Bose–Hubbard model on the triangular bilayer at filling 1

Each site of the infinite triangular bilayer (one layer directly above the other) holds any number of bosons, n = b†b. A site has 6 in-plane bonds and 1 interlayer bond.
H = −Σ_in-plane K_ij − ¼ Σ_interlayer K_ij + Σ u_i, with K_ij = b_i†b_j + h.c. and u = 15n(n − 1).
Bound e, the lowest energy per site at mean density ⟨n⟩ = 1.

Bounds and percentage ranges are rounded outwards (lower ends down, upper ends up). Gaps and other percentages come from the printed numbers.

Anderson's bound writes H as a sum of overlapping cluster Hamiltonians h, each at least its lowest level. A chemical potential handles the density: replacing u by v = u − 2n shifts e by −2. Each h conserves N = Σ n, so small N can be diagonalized (levels at or near the minimum are rounded down, to certified floors). For the tail of large N, h is bounded by a sum of one-site floors, since ±K_ij ≤ n_i + n_j.
An in-plane bond has h = −K₁₂ + 0.16(v₁ + v₂). On |1, 1⟩, |2, 0⟩ (symmetrized) it is [−0.64, −2; −2, 4.16]. For N = 0…2 the lowest levels are 0, −1.32, −1.3641. For whole n the floor is 2.4n² − 3.72n ≥ 3n − 4.32 on each end, so h ≥ 3N − 8.64, which is at least 0.36 from N = 3 on.
An interlayer bond has 1/4 times the h of an in-plane bond.
So e ≥ 2 + 3 × (−1.3641) + 1/2 × (−0.3411) ≥ −2.263.

Trial states bound e from above. The best Gutzwiller product of one-site states that was found has probabilities P(0), P(1), … ≈ 0.050, 0.900, 0.050, <0.001, … with |⟨b⟩| = 0.52. From its unrounded amplitudes, on-site energy 1.522 and hopping −1.684 give e ≤ −0.162. Products of clusters of 2 sites, holding 1/6 of the in-plane bonds, give −0.200. Those of 3 sites, holding 1/3 of the in-plane bonds, give −0.247. Those of 4 sites, holding 5/12 of the in-plane bonds, give −0.272. A pair gas starts from n = 1 everywhere, with energy 0. Exciting a bond to (|2, 0⟩ + |0, 2⟩)/√2 costs Δ = 30, with matrix element τ = 2 and 1/2 on in-plane and interlayer bonds. Let ψ be the square root of a distribution that excites disjoint bonds with weight y² each, y = 0.064 and 0.016. As ψ ≥ 0 and no off-diagonal element of H is positive, other hops can be dropped, and a bond that is excited with probability w adds at most w(Δ − 2τ/y). The monomer–dimer recursion gives w ≥ 0.0039189 and 0.00024404. With 3 and 1/2 bonds per site that adds at most −0.38605, so e ≤ −0.386.

In the table, a cluster's bonds first have equal weights within a class, each with its share of its ends. Then each u, n and bond gets its own weight. The chemical potential is optimized for every entry. Sectors up to the listed N (lower for a row's smaller clusters) are certified one by one, on symmetric states, which hold the lowest level by Perron–Frobenius. A star is all the bonds at one site. A star's rim is the bonds among its tips. An asterisk means that the tail's floor is reached, so a higher N could do better. Gaps from the reweighted bounds to −0.386 are relative to T = 0.742, the size of the retained hopping energy in the pair gas.
clusters | sites | N ≤ | states in the largest sector | e ≥ (equal) | e ≥ (reweighted) | gap | seconds
bonds | 2, 2 | 24 | 13 | −2.263 | −2.263 | 253% | 0.2
triangles + interlayer bonds | 3, 2 | 6 | 7 | −1.607 | −1.607 | 165% | 0.06
two triangles on one bond + interlayer bonds | 4, 2 | 8 | 55 | −1.342 | −1.298 | 123% | 0.2
stars | 8 | 30 | 53038 | −0.872 | −0.785 | 54% | 100
stars with their rims | 8 | 22 | 137014 | −0.933 | −0.785* | 54% | 200

For the stars with their rims, leaving the weights of n, of u or of the bonds unoptimized gives −0.888, −0.925 or −0.910. With all weights free, also making equivalent sites agree on every P(n) up to n = 4 gives −0.784. Thus −0.784 ≤ e ≤ −0.386, and the Gutzwiller bound is too high by 30% to 84% of T.

With the hopping scaled by s, using reweighted two triangles on one bond + interlayer bonds:
s | e ≥ | Gutzwiller e ≤ | its largest |⟨b⟩|
1/4 | −0.064 | 0.000 | 0
1/2 | −0.280 | 0.000 | 0
3/4 | −0.686 | 0.000 | 0
5/4 | −2.105 | −0.766 | 0.69
3/2 | −3.076 | −1.623 | 0.78
2 | −5.359 | −3.746 | 0.86
As e is concave in s, the true hopping energy at s = 1 is at least (−5.359 + 0.386)/1 = −4.973 and at most (−0.386 + 0.064)/0.75 < −0.429.